Which occupied and virtual blocks of T1 and T2 matter: the valence electrons of GaCl at 2.55 Å

GaCl, with its nuclei 2.55 Å apart along z. We keep 10 electrons in 8 localized RHF/def2-SVP orbitals, and freeze the other 38. Filled in the mean field: 1 = s(Cl), 2 = s(Ga), 3 = px(Cl), 4 = py(Cl), 5 = σ(Ga–Cl). Empty: 6 = px(Ga), 7 = py(Ga), 8 = σ*(Ga–Cl).

H = Σ h_pq E_pq + ½ Σ (pq|rs)(E_pq E_rs − δ_qr E_ps), where E_pq = a_p†a_q + b_p†b_q, and a and b annihilate up and down electrons. Our bounds are for this finite model, defined by these rounded integrals, with h_pq = h_qp, (pq|rs) = (qp|rs) = (rs|pq) and all others zero. Repulsion integrals under 6 were replaced by their mean field. All energies are in millihartree.
h11 = −4384, h22 = −2361, h33 = −3882, h44 = −3882, h55 = −4087, h66 = −2136, h77 = −2136, h88 = −2556, h12 = 10, h15 = −347, h18 = 32, h25 = −133, h28 = −351, h36 = 280, h47 = 280, h58 = 548
(11|11) = 624, (11|22) = 160, (11|33) = 497, (11|44) = 497, (11|55) = 417, (11|66) = 177, (11|77) = 177, (11|88) = 253, (22|22) = 382, (22|33) = 181, (22|44) = 181, (22|55) = 230, (22|66) = 323, (22|77) = 323, (22|88) = 303, (33|33) = 505, (33|44) = 450, (33|55) = 446, (33|66) = 198, (33|77) = 193, (33|88) = 268, (44|44) = 505, (44|55) = 446, (44|66) = 193, (44|77) = 198, (44|88) = 268, (55|55) = 561, (55|66) = 235, (55|77) = 235, (55|88) = 330, (66|66) = 313, (66|77) = 278, (66|88) = 272, (77|77) = 313, (77|88) = 272, (88|88) = 309
(13|13) = 90, (14|14) = 90, (15|15) = 32, (18|18) = 19, (25|25) = 8, (26|26) = 68, (27|27) = 68, (28|28) = 52, (34|34) = 28, (35|35) = 45, (36|36) = 14, (38|38) = 9, (45|45) = 45, (47|47) = 14, (48|48) = 9, (58|58) = 62, (67|67) = 18, (68|68) = 18, (78|78) = 18
(11|15) = −18, (11|18) = 40, (11|28) = 38, (11|36) = −62, (11|47) = −62, (11|58) = −104, (22|15) = 6, (22|18) = −22, (22|28) = −13, (22|36) = 20, (22|47) = 20, (22|58) = 44, (33|15) = 30, (33|25) = 8, (33|28) = 43, (33|36) = −54, (33|47) = −45, (33|58) = −91, (44|15) = 30, (44|25) = 8, (44|28) = 43, (44|36) = −45, (44|47) = −54, (44|58) = −91, (55|12) = −7, (55|15) = 53, (55|18) = −27, (55|25) = 19, (55|28) = 59, (55|36) = −32, (55|47) = −32, (55|58) = −91, (66|15) = 7, (66|18) = −18, (66|25) = 6, (66|28) = 10, (66|36) = 18, (66|47) = 13, (66|58) = 29, (77|15) = 7, (77|18) = −18, (77|25) = 6, (77|28) = 10, (77|36) = 13, (77|47) = 18, (77|58) = 29, (88|15) = 16, (88|18) = −21, (88|25) = 11, (88|28) = 21
(13|16) = −20, (13|26) = 6, (13|35) = 35, (13|38) = −6, (14|17) = −20, (14|27) = 6, (14|45) = 35, (14|48) = −6, (15|18) = −22, (15|58) = −14, (16|35) = −8, (17|45) = −8, (23|26) = 8, (24|27) = 8, (25|28) = 18, (26|35) = 9, (26|68) = 11, (27|45) = 9, (27|78) = 11, (35|38) = −13, (35|68) = 11, (36|47) = 11, (36|58) = 22, (45|48) = −13, (45|78) = 11, (47|58) = 22, (56|68) = 6, (57|78) = 6

We want the energy E of the lowest singlet to within 0.5, using only some blocks of the three-index conditions. A block takes each factor from one class of the mean field's orbitals: occupied (o), {1,2,3,4,5}; virtual (v), {6,7,8}. The variational 2-RDM (two-electron reduced density matrix) lower bound, or bootstrap, is a semidefinite program. Its unknowns are the one- and two-body moments (expectation values), and it minimizes ⟨H⟩ under conditions that the true state meets. The moments that it finds, the minimizer, need not be those of any state. They can be taken real, and averaged over spin rotations and the changes of orbitals' signs that leave H unchanged. We start with the sum rules ⟨N⟩ = 10, ⟨E_pq N⟩ = 10⟨E_pq⟩ and ⟨S²⟩ = 0, and with ⟨O†O⟩ ≥ 0 for every O that removes two electrons (the P condition), adds two (Q) or moves one (G). At each step we try further conditions, shortlist them, and from that list keep the cheapest that meets the target, or else the cheapest that gains at least two thirds as much as the best. A new block can be a matrix of its own, or share one with other blocks, which adds the entries between them. If it joins the last matrix that we kept, we count only the rise in cost.

For orbital 1, say, α1 = a1†a1, β1 = b1†b1, α1′ = 1 − α1, n1 = E11, m1 = 2 − n1, S1 is its spin, and z1 and d1 project on zero and double occupation. A configuration lists the number of electrons in each orbital. The upper bound comes from a truncated configuration-interaction (CI) trial state, here CISDT (up to three electrons moved from 22222000), at −21299.68. Its main configurations, with their weights rounded down, are 22222000 95.4%, 20222200 1.1%, 20222020 1.1%, 22220002 0.36%, 20222002 0.32%, 22121101 0.32%. We build several such states with the help of full CI, which is affordable here, and pick one with a small error. Full CI also guides the search, by showing how much is left to gain. Numbers are computed in floating point unless they are called proved. Proved bounds are rounded outwards. Unproved energies and gains can be off by 1 in their last digit, as we round them so that they add up. Working uses the printed numbers, an expectation value given without working uses the unrounded moments, and a 0 may be a small number rounded.

Step 1. P, Q and G give −21302.73, which leaves a gap of 3.05. We show a few of the moments, rounded, in units of 10⁻⁴. We mostly pick ones that differ a lot from the trial state's, or that a test below depends on.
moment | meaning | trial state | minimizer
d8 | σ*(Ga–Cl) doubly occupied | 85 | 131
m2m5 | holes in s(Ga) times holes in σ(Ga–Cl) | 11 | 243
m2n8 | holes in s(Ga) times electrons in σ*(Ga–Cl) | 147 | 509
m5n8 | holes in σ(Ga–Cl) times electrons in σ*(Ga–Cl) | 244 | 363
E82 | an electron from s(Ga) to σ*(Ga–Cl) | 160 | 150
E82² | a pair from s(Ga) to σ*(Ga–Cl) | −1128 | −1473
E81E58 | electrons from s(Cl) to σ*(Ga–Cl) and from σ*(Ga–Cl) to σ(Ga–Cl) | −58 | −85
Against the trial state, the minimizer changes the terms of H that move no electrons by +8.5. Among the others, it saves most on moving a pair from s(Ga) to σ*(Ga–Cl) (−1.8), then an electron from s(Ga) to σ*(Ga–Cl) (−1.5), then an electron from s(Cl) to σ(Ga–Cl) (−1.3).
With K = n6 + n7 + n8 electrons excited, ⟨K(K − 1)⟩/⟨K⟩ would be 1 for double excitations alone. It is 0.99 in the trial state and 1.85 in the minimizer, whose excitations come in larger bunches.

To find the numbered tests, we scan thousands of simple three-index inequalities at the minimizer, and pick a few that it breaks, favouring short ones with a large estimated gain.

Erdahl's T2 condition is ⟨O†O + OO†⟩ ≥ 0 for any sum O of products of a creator followed by two annihilators. The three-body terms cancel.
(1) This tests the amplitude for moving an electron from s(Ga) to σ(Ga–Cl) with the T2 operators u = b8†a5a8, v = b8†a1a8 and w = b8†a2a8, writing (u,v) for ⟨u†v + vu†⟩.
(u,u) = ⟨α5α8β8′ + α5′α8′β8⟩ = ⟨½ n8 − d8 + ⅔ S5·S8⟩ = ½(321) − 131 + ⅔(−53) ≈ −5.8, which is already impossible
(v,v) = ⟨α1α8β8′ + α1′α8′β8⟩ = ⟨½ n8 − d8 + ⅔ S1·S8⟩ = ½(321) − 131 + ⅔(−5) ≈ 26.2
(w,w) = ⟨α2α8β8′ + α2′α8′β8⟩ = ⟨½ n8 − d8 + ⅔ S2·S8⟩ = ½(321) − 131 + ⅔(1) ≈ 30
(u,v) = ⟨a5†a1α8 − a5†a1β8⟩ = ⟨−⅙ E51n8 − ⅓ E81E58⟩ = −⅙(109) − ⅓(−85) ≈ 10.2
(u,w) = ⟨a5†a2α8 − a5†a2β8⟩ = ⟨−⅙ E52n8 − ⅓ E82E58⟩ = −⅙(35) − ⅓(−55) = 12.5
(v,w) = ⟨a2†a1α8 − a2†a1β8⟩ = ⟨−⅙ E21n8 − ⅓ E81E28⟩ = −⅙(−10) − ⅓(17) = −4
For O = 4u − v − w, (O,O) = 16(−5.8) + 26.2 + 30 − 8(10.2) − 8(12.5) + 2(−4) ≈ −226, which is impossible. The trial state gives 21.3.

T1 is like T2, but for products of three annihilators.
(2) This tests a diagonal element of T1 on s(Ga), σ(Ga–Cl) and σ*(Ga–Cl), with u = a2a5a8.
(u,u) = ⟨α2α5α8 + α2′α5′α8′⟩ = ⟨½ n8 + ¼ m2m5 − ¼ m2n8 − ¼ m5n8 + ⅓ S2·S5 + ⅓ S2·S8 + ⅓ S5·S8⟩ = ½(321) + ¼(243) − ¼(509) − ¼(363) + ⅓(−13) + ⅓(1) + ⅓(−53) ≈ −18.4, which is impossible. The trial state gives 7.5.

A condition's cost is its number of Lagrange multipliers: one for an equation or inequality, and r(r + 1)/2 for each spin block with r rows, which makes 6304 for P, Q and G. Its least eigenvalue is that of its matrix at the current minimizer, in the moments' units, with a row for each distinct product of operators. Its gain is the rise in the bound when we add it and solve again.
condition | cost | least eigenvalue | gain
T1 on ooo | 875 | 9576 | 0.00
T1 on oov | 3315 | −28 | 0.10
T1 on ovv | 1155 | −7.3 | 0.01
T1 on vvv | 37 | 9534 | 0.00
T2 on o†oo | 9150 | −3.9 | 0.04
T2 on o†ov | 14175 | −10 | 0.06
T2 on o†vv | 1155 | 9536 | 0.00
T2 on v†oo | 3315 | 9577 | 0.00
T2 on v†ov | 5130 | −17 | 0.23
T2 on v†vv | 423 | 4.1 | 0.00
We keep T2 on v†ov, and the gap falls to 2.82.

Step 2.
moment | meaning | trial state | minimizer
z2 | s(Ga) empty | 268 | 315
m2m5 | holes in s(Ga) times holes in σ(Ga–Cl) | 11 | 236
m2n8 | holes in s(Ga) times electrons in σ*(Ga–Cl) | 147 | 464
E82² | a pair from s(Ga) to σ*(Ga–Cl) | −1128 | −1435
E62E86 | electrons from s(Ga) to px(Ga) and from px(Ga) to σ*(Ga–Cl) | −6 | −65
⟨K(K − 1)⟩/⟨K⟩ is 1.77, against 0.99 in the trial state.

T2′ extends T2 by letting each of its two squares add its own single annihilators, on any of the same orbitals, to O.
(3) This tests the amplitude for moving an electron from s(Ga) to σ*(Ga–Cl) with the T2′ operators u = a2E26, v = m2a6 and w = E86a2.
(u,u) = ⟨m2 − z2 − 2 S2·S6⟩ = 656 − 315 − 2(10) = 321
(v,v) = ⟨m2 + 2 z2⟩ = 656 + 2(315) = 1286
(w,w) = ⟨n6 − ½ m2n6 + ½ m2n8 − ½ n6n8 − 2 S6·S8⟩ = 416 − ½(666) + ½(464) − ½(231) − 2(−4) = 207.5
(u,v) = ⟨½ m2 + z2⟩ = ½(656) + 315 = 643
(u,w) = ⟨½ E82m2 + E62E86⟩ = ½(−27) + (−65) = −78.5
(v,w) = ⟨−½ E82m2 + ½ E62E86⟩ = −½(−27) + ½(−65) = −19
For O = 4u − 2v + w, (O,O) = 16(321) + 4(1286) + 207.5 − 16(643) + 8(−78.5) − 4(−19) = −352.5, which is impossible. The trial state gives 209.

(4) This tests the amplitude for moving an electron from s(Ga) to σ*(Ga–Cl) with the T2 operators u = b2†a2a5 and v = b2†a5a8.
(u,u) = ⟨α2β2′α5 + α2′β2α5′⟩ = ⟨½ m2 − z2 + ⅔ S2·S5⟩ = ½(656) − 315 + ⅔(−15) = 3
(v,v) = ⟨β2′α5α8 + β2α5′α8′⟩ = ⟨½ m5 − ¼ m2m5 + ¼ m2n8 − ¼ m5n8 + ⅓ S2·S5 + ⅓ S2·S8 + ⅓ S5·S8⟩ = ½(238) − ¼(236) + ¼(464) − ¼(368) + ⅓(−15) + ⅓(−2) + ⅓(−48) ≈ 62
(u,v) = ⟨−a8†a2β2′ + a8†a2α5′⟩ = ⟨−½ E82m2 + ⅙ E82m5 + ⅙ E85E52⟩ = −½(−27) + ⅙(88) + ⅙(26) = 32.5
For O = 3u − v, (O,O) = 9(3) + 62 − 6(32.5) = −106, which is impossible. The trial state gives 24.

From here on we list a block on its own only if its least eigenvalue is negative, and among the six lowest for single blocks. We try only a few shared matrices: up to five that add a block to the last matrix that we kept and, from step 3, up to two that pair new blocks of the other type, T1 or T2. Where there are more to choose from, we compare their least eigenvalues, and favour low ones. We solve with 14 conditions, and list 8.
condition | cost | least eigenvalue | gain
T1 on oov | 3315 | −7.2 | 0.02
T2 on o†oo | 9150 | −1.5 | 0.01
T2 on o†ov | 14175 | −8.0 | 0.04
T2 on v†ov and o†oo in one matrix | 22650 | −7.7 | 0.09
T2 on v†ov and o†ov in one matrix | 31050 | −24 | 0.57
T2 on v†ov and o†vv in one matrix | 5880 | −24 | 0.24
T2 on v†ov and v†oo in one matrix | 11415 | −5.2 | 0.08
T2 on v†ov and v†vv in one matrix | 3258 | −4.9 | 0.02
We keep T2 on v†ov and o†ov in one matrix, and the gap falls to 2.25.

Step 3.
moment | meaning | trial state | minimizer
z2 | s(Ga) empty | 268 | 310
m2m5 | holes in s(Ga) times holes in σ(Ga–Cl) | 11 | 163
m2n8 | holes in s(Ga) times electrons in σ*(Ga–Cl) | 147 | 332
E52 | an electron from s(Ga) to σ(Ga–Cl) | 97 | 123
E85² | a pair from σ(Ga–Cl) to σ*(Ga–Cl) | −1167 | −1387
⟨K(K − 1)⟩/⟨K⟩ is 1.52, against 0.99 in the trial state.

(5) This tests the amplitude for moving an electron from s(Ga) to σ(Ga–Cl) with the T2 operators u = b2†a2a5, v = b2†a5a8 and w = b5†a2a5.
(u,u) = ⟨α2β2′α5 + α2′β2α5′⟩ = ⟨½ m2 − z2 + ⅔ S2·S5⟩ = ½(646) − 310 + ⅔(−15) = 3
(v,v) = ⟨β2′α5α8 + β2α5′α8′⟩ = ⟨½ m5 − ¼ m2m5 + ¼ m2n8 − ¼ m5n8 + ⅓ S2·S5 + ⅓ S2·S8 + ⅓ S5·S8⟩ = ½(221) − ¼(163) + ¼(332) − ¼(333) + ⅓(−15) + ⅓(−3) + ⅓(−47) ≈ 48
(w,w) = ⟨α2α5β5′ + α2′α5′β5⟩ = ⟨½ m5 − z5 + ⅔ S2·S5⟩ = ½(221) − 57 + ⅔(−15) = 43.5
(u,v) = ⟨−a8†a2β2′ + a8†a2α5′⟩ = ⟨−½ E82m2 + ⅙ E82m5 + ⅙ E85E52⟩ = −½(−2) + ⅙(65) + ⅙(25) = 16
(u,w) = ⟨−b5†b2 + b5†b2α2′ + b5†b2α5′⟩ = ⟨−½ E52 + ½ m5E52 + ½ E52m2⟩ = −½(123) + ½(11) + ½(76) = −18
(v,w) = ⟨a8†b5†b2a2⟩ = ⟨½ E52E82⟩ = ½(2) = 1
For O = 4u − v + w, (O,O) = 16(3) + 48 + 43.5 − 8(16) + 8(−18) − 2(1) = −134.5, which is impossible. The trial state gives 11.3.

We solve with 14 conditions, and list 7.
condition | cost | least eigenvalue | gain
T2 on o†oo | 9150 | −4.5 | 0.03
T2 on v†ov, o†ov and o†oo in one matrix | 45150 | −14 | 0.30
T2 on v†ov, o†ov and o†vv in one matrix | 13755 | −19 | 0.43
T2 on v†ov, o†ov and v†oo in one matrix | 24915 | −18 | 0.67
T2 on v†ov, o†ov and v†vv in one matrix | 7983 | −4.1 | 0.05
T1 on oov and vvv in one matrix | 3982 | −42 | 0.40
T1 on ooo and ovv in one matrix | 3980 | −19 | 0.20
We keep T2 on v†ov, o†ov and v†oo in one matrix, and the gap falls to 1.58.

Step 4.
moment | meaning | trial state | minimizer
m2m5 | holes in s(Ga) times holes in σ(Ga–Cl) | 11 | 119
m2n8 | holes in s(Ga) times electrons in σ*(Ga–Cl) | 147 | 287
n6n8 | electrons in px(Ga) times electrons in σ*(Ga–Cl) | 44 | 135
E62² | a pair from s(Ga) to px(Ga) | −2118 | −2250
E85² | a pair from σ(Ga–Cl) to σ*(Ga–Cl) | −1167 | −1354
Against the trial state, the minimizer changes the terms of H that move no electrons by +5.09. Among the others, it saves most on moving a pair from σ(Ga–Cl) to σ*(Ga–Cl) (−1.16), then a pair from s(Ga) to px(Ga) (−0.90), then a pair from s(Ga) to py(Ga) (−0.90).
⟨K(K − 1)⟩/⟨K⟩ is 1.43, against 0.99 in the trial state.

We solve with 12 conditions, and list 5.
condition | cost | least eigenvalue | gain
T2 on v†ov, o†ov, v†oo and o†oo in one matrix | 56025 | −20 | 0.42
T2 on v†ov, o†ov, v†oo and o†vv in one matrix | 17580 | −11 | 0.25
T2 on v†ov, o†ov, v†oo and v†vv in one matrix | 10278 | −34 | 0.52
T1 on oov and vvv in one matrix | 3982 | −26 | 0.23
T1 on ooo and ovv in one matrix | 3980 | −11 | 0.08
We keep T2 on v†ov, o†ov, v†oo and v†vv in one matrix, and the gap falls to 1.06.

Step 5. The unit is now 10⁻⁵.
moment | meaning | trial state | minimizer
n6 | electrons in px(Ga) | 3187 | 3615
z2 | s(Ga) empty | 2683 | 2804
m2m5 | holes in s(Ga) times holes in σ(Ga–Cl) | 106 | 497
S2·S5 | spin correlation of s(Ga) and σ(Ga–Cl) | −72 | −119
E85 | an electron from σ(Ga–Cl) to σ*(Ga–Cl) | 617 | 217

(6) This tests the amplitude for moving an electron from s(Ga) to σ*(Ga–Cl) with the T2 operators u = b2†a2a5, v = b2†a5a8 and w = b8†a2a8.
(u,u) = ⟨α2β2′α5 + α2′β2α5′⟩ = ⟨½ m2 − z2 + ⅔ S2·S5⟩ = 37
(v,v) = ⟨β2′α5α8 + β2α5′α8′⟩ = ⟨½ m5 − ¼ m2m5 + ¼ m2n8 − ¼ m5n8 + ⅓ S2·S5 + ⅓ S2·S8 + ⅓ S5·S8⟩ = 396
(w,w) = ⟨α2α8β8′ + α2′α8′β8⟩ = ⟨½ n8 − d8 + ⅔ S2·S8⟩ = 415
(u,v) = ⟨−a8†a2β2′ + a8†a2α5′⟩ = ⟨−½ E82m2 + ⅙ E82m5 + ⅙ E85E52⟩ = 123
(u,w) = ⟨−a5†b8†b2a8⟩ = ⟨−⅙ E52n8 − ⅓ E82E58⟩ = 80
(v,w) = ⟨−a5†b8†b2a2⟩ = ⟨−½ E52E82⟩ = 26
For O = 11u − 3v − 2w, (O,O) = 121(37) + 9(396) + 4(415) − 66(123) − 44(80) + 12(26) = −1625, which is impossible. The trial state gives 1163.

We solve with 10 conditions, and list 4.
condition | cost | least eigenvalue | gain
T2 on v†ov, o†ov, v†oo, v†vv and o†oo in one matrix | 59850 | −92 | 0.41
T2 on v†ov, o†ov, v†oo, v†vv and o†vv in one matrix | 18930 | −90 | 0.27
T1 on oov and vvv in one matrix | 3982 | 0.88 | 0.00
T1 on ooo and ovv in one matrix | 3980 | 19 | 0.00
The last addition has cut the gain of T1 on oov and vvv in one matrix from 0.23 to 0.00. We keep T2 on v†ov, o†ov, v†oo, v†vv and o†oo in one matrix, and the gap falls to 0.65.

Step 6.
moment | meaning | trial state | minimizer
m5 | holes in σ(Ga–Cl) | 1620 | 1827
n6 | electrons in px(Ga) | 3187 | 3435
n8 | electrons in σ*(Ga–Cl) | 2460 | 2695
E85 | an electron from σ(Ga–Cl) to σ*(Ga–Cl) | 617 | 565
E62² | a pair from s(Ga) to px(Ga) | −21179 | −21783

We solve with 8 conditions, and list 3.
condition | cost | least eigenvalue | gain
T2 on v†ov, o†ov, v†oo, v†vv, o†oo and o†vv in one matrix | 25305 | −61 | 0.20
T1 on oov and ovv in one matrix | 8295 | 14 | 0.00
T1 on oov and vvv in one matrix | 3982 | 19 | 0.00
We keep T2 on v†ov, o†ov, v†oo, v†vv, o†oo and o†vv in one matrix, and the gap falls to 0.45.

These six additions cost 156528, and meet the target. For comparison, P, Q and G would leave 1.72 with all of T1 at a cost of 15792, or 0.45 with all of T2′ at a cost of 164856.

For the conditions that we kept, the Lagrange multipliers write H as a constant plus terms with nonnegative expectation values (a sum-of-squares certificate, too long to print). Rounding them and the trial state, checking in exact arithmetic and rounding the result outwards proves −21300.14 ≤ E ≤ −21299.68.
Evaluating the certificate in the trial state shows where the remaining gap is, rounded so as to add up: 0.05 in Q and 0.40 in T2 on v†ov, o†ov, v†oo, v†vv, o†oo and o†vv in one matrix. The other conditions have under 0.01 each. Full CI gives −21300.10, so 0.42 of the gap is the trial state's own error.